Branching on symmetry in a 2-RDM bound: 10 electrons in 7 orbitals of CuF(CN)₂

CuF(CN)₂, trigonal planar at the metal. It lies in the yz plane. Bond lengths in Å: Cu–C3, Cu–C5 1.83; C5–N6 1.17. We keep 10 electrons in 7 localized RHF/def2-SVP orbitals, and freeze the other 54. Filled in the mean field: 1 = dxy(Cu), 2 = σ(Cu–C3), 3 = σ(Cu–C5), 4 = py(F), 5 = πx(C5–N6). Empty: 6 = σ*(C3–Cu–C5), 7 = πx*(C5–N6).

H = Σ h_pq E_pq + ½ Σ (pq|rs)(E_pq E_rs − δ_qr E_ps), where E_pq = a_p†a_q + b_p†b_q, and a and b annihilate up and down electrons. Our bounds are for this finite model, defined by these rounded integrals, with h_pq = h_qp, (pq|rs) = (qp|rs) = (rs|pq) and all others zero. Repulsion integrals under 8 were replaced by their mean field. All energies are in millihartree.
h11 = −4991, h22 = −3664, h33 = −4027, h44 = −3268, h55 = −2842, h66 = −4194, h77 = −2581, h15 = 6, h17 = −48, h23 = 242, h24 = 181, h26 = 547, h34 = −145, h36 = −379, h46 = −349, h57 = −366
(11|11) = 1090, (11|22) = 473, (11|33) = 473, (11|44) = 329, (11|55) = 219, (11|66) = 724, (11|77) = 236, (22|22) = 592, (22|33) = 293, (22|44) = 231, (22|55) = 172, (22|66) = 439, (22|77) = 180, (33|33) = 592, (33|44) = 231, (33|55) = 364, (33|66) = 439, (33|77) = 403, (44|44) = 754, (44|55) = 153, (44|66) = 342, (44|77) = 159, (55|55) = 519, (55|66) = 239, (55|77) = 524, (66|66) = 602, (66|77) = 258, (77|77) = 556
(12|12) = 9, (13|13) = 9, (16|16) = 25, (23|23) = 14, (26|26) = 100, (35|35) = 22, (36|36) = 100, (37|37) = 38, (46|46) = 75, (57|57) = 155, (67|67) = 8
(11|15) = 13, (11|17) = 41, (11|23) = −87, (11|24) = −52, (11|26) = −185, (11|34) = 52, (11|36) = 185, (11|46) = 125, (11|57) = 52, (22|17) = 13, (22|23) = −16, (22|26) = 49, (22|34) = 23, (22|36) = 74, (22|46) = 60, (22|57) = 31, (33|23) = −16, (33|24) = −23, (33|26) = −74, (33|36) = −49, (33|46) = 60, (33|57) = 109, (44|23) = −17, (44|26) = −41, (44|36) = 41, (44|46) = −142, (44|57) = 23, (55|17) = −10, (55|24) = −8, (55|26) = −23, (55|34) = −11, (55|36) = −65, (55|46) = 23, (55|57) = −35, (66|17) = 22, (66|23) = −58, (66|24) = −34, (66|26) = −114, (66|34) = 34, (66|36) = 114, (66|46) = 78, (66|57) = 54, (77|17) = −11, (77|24) = −9, (77|26) = −27, (77|34) = −12, (77|36) = −75, (77|46) = 26, (77|57) = −30
(12|16) = −12, (13|16) = 12, (17|26) = −8, (17|36) = 14, (23|26) = 29, (23|36) = −29, (23|46) = −13, (24|26) = 23, (24|36) = −12, (24|46) = −12, (26|34) = −12, (26|36) = −43, (26|46) = −25, (26|57) = −9, (34|36) = 23, (34|46) = 12, (35|37) = 27, (35|56) = −9, (35|67) = −12, (36|46) = 25, (36|57) = −27, (37|56) = −11, (37|67) = −16, (46|57) = 8

We want a narrow window on the energy E of the lowest singlet. Does symmetry help more than further positivity conditions? The variational 2-RDM (two-electron reduced density matrix) lower bound, or bootstrap, is a semidefinite program. Its unknowns are the one- and two-body moments (expectation values), and it minimizes ⟨H⟩ under conditions that the true state meets. The moments that it finds, the minimizer, need not be those of any state. They can be taken real, and averaged over spin rotations and the changes of orbitals' signs that leave H unchanged. We start with the sum rules ⟨N⟩ = 10, ⟨E_pq N⟩ = 10⟨E_pq⟩ and ⟨S²⟩ = 0, and with ⟨O†O⟩ ≥ 0 for every O that removes two electrons (the P condition), adds two (Q) or moves one (G). Our plan from the start is to branch on a symmetry. In the first step we compare that with some cheap conditions, and then we set a target for the gap. At each later step we try further conditions, going on to larger ones, up to a limit, if none gains much. We shortlist them by their results, and from that list keep the cheapest that meets the target, or else the cheapest that gains at least three quarters as much as the best.

For orbital 1, say, n1 = E11, m1 = 2 − n1, S1 is its spin, and z1, s1 and d1 project on zero, single and double occupation. A configuration lists the number of electrons in each orbital. The upper bound comes from a trial state, here the lowest singlet eigenvector, at −22472.474. Its main configurations, with their weights rounded down, are 2222200 89.1%, 2222002 2.9%, 2202220 1.4%, 2022220 1.3%, 2112220 1.3%, 2220220 0.64%. Numbers are computed in floating point unless they are called proved. Proved bounds are rounded outwards. Unproved energies and gains can be off by 1 in their last digit, as we round them so that they add up. Working uses the printed numbers, an expectation value given without working uses the unrounded moments, and a 0 may be a small number rounded.

Step 1. P, Q and G give −22478.157, which leaves a gap of 5.683. We show a few of the moments, rounded, in units of 10⁻⁴. We mostly pick ones that differ a lot from the trial state's, or that a test below depends on.
moment | meaning | trial state | minimizer
m3n7 | holes in σ(Cu–C5) times electrons in πx*(C5–N6) | 107 | 462
m5n6 | holes in πx(C5–N6) times electrons in σ*(C3–Cu–C5) | 144 | 720
m5n7 | holes in πx(C5–N6) times electrons in πx*(C5–N6) | 1337 | 1542
n6n7 | electrons in σ*(C3–Cu–C5) times electrons in πx*(C5–N6) | 154 | 794
S5·S6 | spin correlation of πx(C5–N6) and σ*(C3–Cu–C5) | 2 | −197
E63 | an electron from σ(Cu–C5) to σ*(C3–Cu–C5) | 515 | 492
E73² | a pair from σ(Cu–C5) to πx*(C5–N6) | −387 | −1044
Against the trial state, the minimizer changes the terms of H that move no electrons by +4.86. Among the others, it saves most on moving an electron from σ(Cu–C5) to σ*(C3–Cu–C5) (−2.73), then a pair from σ(Cu–C5) to πx*(C5–N6) (−2.50), then two electrons from dxy(Cu) and σ(Cu–C5) to σ*(C3–Cu–C5) and πx*(C5–N6) (−2.06).
With K = n6 + n7 electrons excited, ⟨K(K − 1)⟩/⟨K⟩ would be 1 for double excitations alone. It is 1.05 in the trial state and 1.38 in the minimizer, whose excitations come in larger bunches.

To find the numbered tests, we scan thousands of simple inequalities at the minimizer, and pick a few that it breaks, favouring short ones with a large estimated gain.

(1) An odd number of electrons in σ(Cu–C5), πx(C5–N6) and πx*(C5–N6) leaves a net spin. With Y = m3 + m5 − n7 − 1 and T = S3 + S5 − S7, Y + 2Tz is odd, so its square is at least 1, and averaging over rotations gives 3Y² + 4T² ≥ 3.
⟨Y²⟩ = ⟨1 − m3 − m5 + 3 n7 + 2 z3 + 2 z5 + 2 d7 + 2 m3m5 − 2 m3n7 − 2 m5n7⟩ = 10000 − 678 − 939 + 3(816) + 2(209) + 2(340) + 2(370) + 2(350) − 2(462) − 2(1542) = 9361
⟨T²⟩ = ⟨¾ s3 + ¾ s5 + ¾ s7 + 2 S3·S5 − 2 S3·S7 − 2 S5·S7⟩ = ¾(261) + ¾(259) + ¾(76) + 2(−16) − 2(49) − 2(8) = 301
⟨3Y² + 4T² − 3⟩ = 3(9361) + 4(301) − 30000 = −713, which is impossible. The trial state gives 222. Mixing in 713/935 ≈ 76% of the trial state would repair it, so alone it can close at most that much of the gap.

Erdahl's T1 condition is ⟨O†O + OO†⟩ ≥ 0 for any sum O of products of three annihilators. The three-body terms cancel. T2 is like T1, but for products of a creator followed by two annihilators. Braces limit O to some orbitals. Doublet or quartet limits O to that spin. We can ask that a few orbitals have a positive reduced density matrix, with only the electron numbers and spins that the other orbitals can complete. Its higher moments are new unknowns, shared with any other condition on those orbitals.
A condition's cost is its number of Lagrange multipliers: one for an equation or inequality, and r(r + 1)/2 for each spin block with r rows, which makes 3724 for P, Q and G. Its least eigenvalue is that of its matrix at the current minimizer, in the moments' units, with a row for each distinct product of operators. Its gain is the rise in the bound when we add it and solve again. A density matrix has a row for each allowed state. Higher moments are chosen to make the least eigenvalue as large as possible, even where kept conditions share them.
To search for good orbitals for a type of condition, we estimate the gains of many choices, solve with up to three of the most promising, and list the best. Other candidates may just take the orbitals of a numbered test. In all we solve with 8 conditions, and list 4.
condition | cost | least eigenvalue | gain
(1) alone | 1 | – | 0.570
quartet T2 on {5,6,7} | 45 | −96 | 0.593
density matrix of {3,5,7} | 91 | −8.0 | 1.749
T1 on {3,5,6,7} | 220 | −79 | 2.002

Now consider symmetry. Every term of H changes the number of electrons in {1,5,7} by an even amount, so an eigenstate can be taken to have a definite parity there, which is that of the number of singly occupied orbitals.
{1,5,7} is even in the trial state, which requires four inequalities. The minimizer does worst on s1 − s5 + s7 ≥ 0, with ⟨s1 − s5 + s7⟩ = 122 − 259 + 76 = −61, which shows that it mixes in the other parity.

We can add the density matrix of such a set with both parities, or branch: solve once with only its even states and once with only its odd ones, and take the lower of the two bounds.
orbitals | both parities | even | odd | gain
{1,5,7} | −22477.632 | −22477.237 | −22374.791 | 0.920
As planned, we branch on {1,5,7}, which gains less than the best of the conditions above, even though we put a low cap on their cost. The density matrix with both parities already gives 0.525 of that gain. Adding all of T1 instead would gain 3.040 at a cost of 6958. The odd branch is already above the trial state, so only the even one needs more work, and its gap is 4.763. We set a target of 1. From now on, a density matrix keeps only the states that can occur in that branch.

Step 2.
moment | meaning | trial state | minimizer
d7 | πx*(C5–N6) doubly occupied | 326 | 365
m5n6 | holes in πx(C5–N6) times electrons in σ*(C3–Cu–C5) | 144 | 504
n6n7 | electrons in σ*(C3–Cu–C5) times electrons in πx*(C5–N6) | 154 | 593
S3·S7 | spin correlation of σ(Cu–C5) and πx*(C5–N6) | 4 | 43
E63 | an electron from σ(Cu–C5) to σ*(C3–Cu–C5) | 515 | 560
⟨K(K − 1)⟩/⟨K⟩ is 1.35, against 1.05 in the trial state.

The negative eigenvalues of the whole T1 matrix, over spin orbitals, add up to −655 in those units, with most weight on products of the orbitals 357 (25%), 367 (11%), 366 (9%) and 557 (8%). Those of T2 add up to −5637, led by 6†57 (6%), 7†57 (5%), 7†67 (4%) and 7†37 (4%).

(2) The spin of σ(Cu–C5) can couple to πx*(C5–N6) only while that holds one electron, and S3·S7 is −¾ in a singlet and ¼ in a triplet. So S3·S7 ≤ ¼ s7.
⟨¼ s7 − S3·S7⟩ = ¼(64) − 43 = −27, which is impossible. The trial state gives 11.6.

(3) An odd number of electrons in dxy(Cu) and σ*(C3–Cu–C5) leaves a net spin. With Y = m1 − n6 + 1 and T = S1 + S6 + 2 S7, Y + 2Tz is odd, so 3Y² + 4T² ≥ 3.
⟨Y²⟩ = ⟨1 + 3 m1 − n6 + 2 z1 + 2 d6 − 2 m1n6⟩ = 10000 + 3(120) − 1608 + 2(19) + 2(660) − 2(209) = 9692
⟨T²⟩ = ⟨¾ s1 + ¾ s6 + 3 s7 + 2 S1·S6 + 4 S1·S7 + 4 S6·S7⟩ = ¾(82) + ¾(288) + 3(64) + 2(−7) + 4(−19) + 4(−57) = 151.5
⟨3Y² + 4T² − 3⟩ = 3(9692) + 4(151.5) − 30000 = −318, which is impossible. The trial state gives 252. So alone it can close at most 318/570 ≈ 56% of the gap.

T2′ extends T2 by letting each of its two squares add its own single annihilators, on any of the same orbitals, to O. Three sets in braces give the orbitals for each of O's three factors. A triangle inequality says that the probabilities of an occupation pattern on three spin orbitals and of its opposite have a nonnegative sum.
We solve with 16 conditions, and list 9.
condition | cost | least eigenvalue | gain
(3) alone | 1 | – | 0.142
density matrix of {3,7} | 15 | −14 | 0.327
T1 on {3,5,7} | 37 | −41 | 0.553
(3) for every choice of orbitals | 105 | – | 0.142
T2′ on {6,7}†{7}{3,5} | 146 | −32 | 0.483
T1 on {3,5,6,7} | 220 | −74 | 1.601
T1 on {6,7}{5,6,7}{1,2,3,5,7} | 583 | −86 | 1.546
T2 on {3,6,7}†{3,5}{5,6,7} | 681 | −59 | 1.083
all triangle inequalities | 728 | −23 | 0.277
We keep T1 on {3,5,6,7}, and the gap falls to 3.162.

Step 3.
moment | meaning | trial state | minimizer
m5n6 | holes in πx(C5–N6) times electrons in σ*(C3–Cu–C5) | 144 | 327
m5n7 | holes in πx(C5–N6) times electrons in πx*(C5–N6) | 1337 | 1405
n6n7 | electrons in σ*(C3–Cu–C5) times electrons in πx*(C5–N6) | 154 | 436
E63 | an electron from σ(Cu–C5) to σ*(C3–Cu–C5) | 515 | 532
E73² | a pair from σ(Cu–C5) to πx*(C5–N6) | −387 | −734
⟨K(K − 1)⟩/⟨K⟩ is 1.23, against 1.05 in the trial state.

The negative eigenvalues of T1 add up to −325, led by 366 (16%), 357 (15%), 166 (10%) and 257 (8%). Those of T2 add up to −3771, led by 6†57 (6%), 2†36 (3%), 7†57 (3%) and 7†67 (3%).

(4) An odd number of electrons in πx(C5–N6), σ*(C3–Cu–C5) and πx*(C5–N6) leaves a net spin. With Y = m5 + n6 − n7 − 1 and T = S5 + S6 + S7, Y + 2Tz is odd, so 3Y² + 4T² ≥ 3.
⟨Y²⟩ = ⟨1 − m5 − n6 + 3 n7 + 2 z5 + 2 d6 + 2 d7 + 2 m5n6 − 2 m5n7 − 2 n6n7⟩ = 10000 − 758 − 1525 + 3(782) + 2(331) + 2(644) + 2(342) + 2(327) − 2(1405) − 2(436) = 9669
⟨T²⟩ = ⟨¾ s5 + ¾ s6 + ¾ s7 + 2 S5·S6 + 2 S5·S7 + 2 S6·S7⟩ = ¾(97) + ¾(237) + ¾(98) + 2(−22) + 2(−7) + 2(−50) = 166
⟨3Y² + 4T² − 3⟩ = 3(9669) + 4(166) − 30000 = −329, which is impossible. The trial state gives 176.

We solve with 27 conditions, and list 11.
condition | cost | least eigenvalue | gain
density matrix of {5,6,7} | 80 | −3.3 | 0.327
T1 on {2,3,5,7} | 220 | −7.2 | 0.019
density matrix of {3,5,6,7} | 375 | −3.5 | 2.132
T2′ on {5,6,7} | 606 | −28 | 0.091
T2′ on {3,6,7}†{1,7}{3,5} | 673 | −25 | 0.225
T2 on {3,5,6}†{3,7}{5,6,7} | 681 | −20 | 0.189
all triangle inequalities | 728 | −14 | 0.062
T1 on {2,3,5,6,7} | 875 | −16 | 0.202
T2 on {1,2,3,5,6,7}†{1,7}{3,5} | 1476 | −25 | 0.304
T1 on {1,2,3,5,6,7} | 2695 | −20 | 0.476
T2′ on {2,3,4,5,6,7}†{3,6}{3,5,6,7} | 4035 | −24 | 0.895
We keep the density matrix of {3,5,6,7}, and the gap falls to 1.030.

Step 4.
moment | meaning | trial state | minimizer
m1m5 | holes in dxy(Cu) times holes in πx(C5–N6) | 3 | 34
m1n7 | holes in dxy(Cu) times electrons in πx*(C5–N6) | 13 | 59
n6n7 | electrons in σ*(C3–Cu–C5) times electrons in πx*(C5–N6) | 154 | 201
E63 | an electron from σ(Cu–C5) to σ*(C3–Cu–C5) | 515 | 517
E71E63 | electrons from dxy(Cu) to πx*(C5–N6) and from σ(Cu–C5) to σ*(C3–Cu–C5) | −491 | −684
Against the trial state, the minimizer changes the terms of H that move no electrons by +2.42. Among the others, it saves most on moving two electrons from dxy(Cu) and σ(Cu–C5) to σ*(C3–Cu–C5) and πx*(C5–N6) (−0.54), then an electron from σ(Cu–C5) to σ*(C3–Cu–C5) (−0.47), then an electron from πx(C5–N6) to πx*(C5–N6) (−0.31).

The negative eigenvalues of T2 add up to −1174, led by 5†17 (3%), 4†16 (3%), 6†57 (2%) and 4†17 (2%).

We solve with 10 conditions, and list 4.
condition | cost | least eigenvalue | gain
T2′ on {2,4,6} | 606 | −0.05 | 0.001
T2′ on {1,2,4}†{6,7}{3,4,6} | 1155 | −1.3 | 0.013
T2′ on {2,3,4,5,6,7}†{3,6}{3,5,6,7} | 4035 | −4.3 | 0.137
quartet T2 on {1,2,3,4,6,7} | 4095 | −6.7 | 0.273
We keep T2′ on {2,3,4,5,6,7}†{3,6}{3,5,6,7}, and the gap falls to 0.893.

That meets the target. Without branching, the same additions and the density matrix of {1,5,7} with both parities would leave 1.332. For comparison, the even branch would leave 2.447 with all of T1 at a cost of 6958, or 0.091 with all of T2′ at a cost of 74781.

For the conditions that we kept, the Lagrange multipliers write H as a constant plus terms with nonnegative expectation values (a sum-of-squares certificate, too long to print). Rounding them and the trial state, checking in exact arithmetic and rounding the result outwards proves that the odd branch is at least −22374.792, and that −22473.367 ≤ E ≤ −22472.474.
Evaluating the certificate in the trial state shows where the remaining gap is, rounded so as to add up: 0.003 in P, 0.218 in Q, 0.402 in G, 0.060 in the density matrix of {1,5,7}, 0.099 in the density matrix of {3,5,6,7} and 0.111 in T2′ on {2,3,4,5,6,7}†{3,6}{3,5,6,7}. The other condition has under 0.001.